Certified correlations of a spin-½ Heisenberg strip with four sites, one square and one hexagon per cell

Each cell n ∈ ℤ has spins aₙ, bₙ, cₙ and dₙ of length ½ (ħ = 1), and

H = Σₙ [0.75 (aₙ·bₙ + cₙ·dₙ + dₙ·dₙ₊₁) + aₙ·aₙ₊₁ + bₙ·cₙ + bₙ·bₙ₊₁].

Bound the mean of O = aₙ·cₙ, averaged over n, in every ground state, and then other correlations.

Bounds, including those on probabilities, are rounded outwards (lower ones down, upper ones up). Widths and probabilities come from the printed bounds.

The spectrum of O runs from −0.75 to 0.25. A matrix-product state of bond dimension χ = 48 has energy at most U = −1.9204 per cell. A ground state of H is a trial state for H + tΣₙO, so if that operator's energy is at least L(t), then t⟨O⟩ ≥ L(t) − U.

For t = 2, that operator is the sum of the translates of

K = 0.75 a₂·b₂ + a₂·a₃ + b₂·c₂ + b₂·b₃ + 0.75 c₂·d₂ + 0.75 d₁·d₂ + 2 a₂·c₂.

The sectors of K begin at −3.017 for total spin ½, −2.188 for 3/2, −1.151 for 5/2 and 1.8125 for 7/2. So ⟨O⟩ ≥ (−3.017 + 1.9204)/2 ≥ −0.549.

Averaged over translations, any state's density matrix on the consecutive sites d₁, a₂, b₂, c₂, d₂, a₃, b₃, c₃, d₃, a₄, b₄ (written d₁…b₄) has equal marginals on its first and last seven spins. Minimizing the energy over all such matrices, at round values of t picked with hindsight from the optimization below, gives:

t | L(t) | ⟨O⟩
−20 | −6.890 | ≤ 0.249
−10 | −4.400 | ≤ 0.248
−5 | −3.165 | ≤ 0.249
0.5 | −1.975 | ≥ −0.110
1 | −2.031 | ≥ −0.111
2 | −2.533 | ≥ −0.307

With t optimized for each side, and shown rounded, the interval closes as follows. Each row rests on separate certificates, which are not printed. At infinite t, H drops out, which leaves a bound on O alone, such as an end of its spectrum. Widths are fractions of the operator's spectral range.

best cluster tried of each length, by L(0) | L(0) | best t (lower, upper) | ⟨O⟩ | width | time
d₁…b₃ | −2.494 | 1.67, −∞ | −0.542 to 0.25 | 79% | 0.05 s
a₁…d₂ | −2.494 | 1.67, −∞ | −0.542 to 0.25 | 79% | 0.08 s
a₁…a₃ | −2.253 | 1.02, −∞ | −0.431 to 0.25 | 68% | 0.2 s
d₁…a₄ | −2.129 | 0.819, −∞ | −0.304 to 0.25 | 55% | 0.4 s
d₁…b₄ | −2.029 | 0.72, −9.1 | −0.082 to 0.248 | 33% | 2 s

Without any U, d₁…b₄ allows −0.75 to 0.25; with U = −1.312 (χ = 1), −0.610 to 0.25; with U = −1.596 (χ = 2), −0.424 to 0.25; with U = −1.763 (χ = 4), −0.268 to 0.25; with U = −1.887 (χ = 8), −0.126 to 0.25.

The same method bounds other means. The last two columns, from the density matrix that gives L(0) and from the trial state, are uncertified.

operator | spectral range | proved on d₁…b₄ | width | at L(0) | trial state
aₙ·bₙ | 1 | −0.504 to 0.020 | 52% | −0.260 | −0.299
aₙ·aₙ₊₁ | 1 | −0.501 to −0.312 | 19% | −0.453 | −0.397
bₙ·cₙ | 1 | −0.648 to −0.129 | 52% | −0.422 | −0.423
bₙ·bₙ₊₁ | 1 | −0.463 to −0.135 | 33% | −0.346 | −0.300
cₙ·dₙ | 1 | −0.679 to −0.105 | 57% | −0.450 | −0.436
dₙ·dₙ₊₁ | 1 | −0.493 to −0.123 | 37% | −0.365 | −0.333
dₙ·aₙ₊₁ | 1 | −0.156 to 0.242 | 40% | 0.117 | 0.140
aₙ·cₙ | 1 | −0.082 to 0.248 | 33% | 0.155 | 0.177
bₙ·dₙ | 1 | 0.004 to 0.25 | 25% | 0.210 | 0.200

These averages over n have consequences. The spins aₙ and aₙ₊₁ are entangled for at least some n, as −0.312 < −0.25, the limit for separable states, and form a singlet with mean probability 56.2 to 75.1%. The signs of ⟨aₙ·bₙ⟩, ⟨dₙ·aₙ₊₁⟩ and ⟨aₙ·cₙ⟩ stay open.